Lowest energy at 3/2 flux quanta per cell in a rectangular lattice with plane group p2gg

A spinless charge in the infinite plane has H = (−i∇ − A)² + V, with

V = 0.3 C₁ + 0.2 C₂
C₁ = cos x cos y
C₂ = sin 2x sin y

The coordinates are the phases bᵢ·r of the cell's reciprocal basis, so ∇² = ∂x² + 1.5∂y², with energies in units of ħ²b₁²/2m. Reciprocal vectors G = (h, j) have integer entries, and |G|² = h² + 1.5j². Lengths are in units of 1/b₁. The field B = curl A is uniform, and B times the cell's area is 2π × 3/2. Bound the bottom E₀ of the spectrum.

Bounds are rounded outwards (lower ones down, upper ones up) unless marked ≈, and the factors exp(−X/2) and √(1 − exp(−X)) below are rounded up. Percentages come from the printed numbers.

The cell's area is 4π²/√1.5, so B ≈ 0.2923863, and without V the Landau levels are (2n + 1)B. Term by term V ≥ −(0.3×1 + 0.2×1) = −0.5, and subdividing the cell proves V ≥ v = −0.313. Hence E₀ ≥ B + v ≥ −0.0207. By the diamagnetic inequality, E₀ is also at least its value with no field, which plane waves put above −0.0108. To mix the two, let K = (−i∇ − A)² ≥ B and write H = 0.8K + (0.2K + V). The bracket is at least the bottom of −0.2∇² + V, which plane waves put above −0.0517. So E₀ ≥ 0.8B − 0.0517 ≥ 0.1822, better than either.

Let P project on the lowest Landau level. It turns a wave exp(iG·r) into exp(−X/2) times a unitary, with X = |G|²/2B. These are the waves of V and V²:

wave | G² | sum of coefficients' sizes ≤ | X | exp(−X/2) ≤
C₁ | 2.5 | 1 | 4.28 | 0.118
C₂ | 5.5 | 1 | 9.41 | 0.010
C₃ = cos 2x | 4 | 1 | 6.84 | 0.033
C₄ = cos 2y | 6 | 1 | 10.3 | 0.006
C₅ = sin x sin 2y | 7 | 1 | 12.0 | 0.003
C₆ = cos 2x cos 2y | 10 | 1 | 17.1 | 0.001
C₇ = sin 3x sin 2y | 15 | 1 | 25.7 | 0.001
C₈ = cos 4x | 16 | 1 | 27.4 | 0.001
C₉ = cos 4x cos 2y | 22 | 1 | 37.6 | 0.001

So ‖PVP‖ ≤ 0.3×0.118 + 0.2×0.01 = 0.0374. Each wave leaks out of the level with amplitude √(1 − exp(−X)), so the squared coupling to higher levels is at most (0.3×0.994 + 0.2×1)² ≤ 0.2483. It's also at most ‖PV²P‖, and
V² = 0.0325 + 0.0225 C₃ + 0.0125 C₄ + 0.03 C₅ + 0.0225 C₆ + 0.03 C₇ − 0.01 C₈ + 0.01 C₉
makes that at most 0.0325 + 0.0225×0.033 + 0.0125×0.006 + 0.03×0.003 + 0.0225×0.001 + 0.03×0.001 + 0.01×0.001 + 0.01×0.001 ≤ 0.0335. The two blocks of H are at least B − 0.0374 ≥ 0.25498 and 3B + v ≥ 0.56415. The 2×2 matrix with that diagonal and squared coupling 0.0335 gives E₀ ≥ 0.1699, which is no improvement. From above, the level's Gaussian state damps each wave by exp(−X). Centred at (0, 1)π, where C₁ ≈ −1.00 and C₂ ≈ 0, it gives E₀ ≤ 0.2883.

The unitaries for (1, 0) and (0, 1) commute up to exp(±2πi × 2/3), so they reduce to 3×3 clock and shift matrices, times phases exp(iθ₁) and exp(iθ₂). Now let P keep N levels. At each θ, Ritz's method gives an upper bound. Any E < (2N + 1)B + v is a lower one if no eigenvalue falls below it on subtracting [PV²P − (PVP)²]/[(2N + 1)B + v − E] (Schur). The best state's energy is stationary in θ, so a grid of half-spacing δ misses it by at most ½Σ|V(G)|(|h| + |j|)²δ² ≈ 1.50δ², an allowance that the lower bounds include.

N | (2N + 1)B + v | E₀ ≥ | E₀ ≤ | width/(B − E₀) | allowance for θ | time
1 | 0.56 | 0.1838 | 0.2682 | 230% | 0.00056 | 2.4 s
2 | 1.15 | 0.2327 | 0.2667 | 93% | 0.00056 | 2.5 s
4 | 2.32 | 0.2504 | 0.2634 | 35% | 6.3×10⁻⁵ | 5.5 s
8 | 4.66 | 0.2550 | 0.2574 | 6.5% | 6.3×10⁻⁵ | 6.3 s
20 | 11.67 | 0.255641 | 0.255654 | 0.035% | 7.0×10⁻⁶ | 24 s

So 0.255641 ≤ E₀ ≤ 0.255654, and the lattice lowers the energy by between 0.036732 and 0.036746. The lowest level's upper bound alone finds 66% of the proved 0.036732. At other fields:

flux quanta | B | E₀ | B − E₀
0 | 0 | [−0.0108, −0.0107] | [0.0107, 0.0108]
1 | 0.19492 | [0.1655, 0.1708] | [0.0241, 0.0295]
3/2 | 0.2923863 | [0.255641, 0.255654] | [0.036732, 0.036746]
4 | 0.779697 | [0.6731, 0.6732] | [0.1064, 0.1066]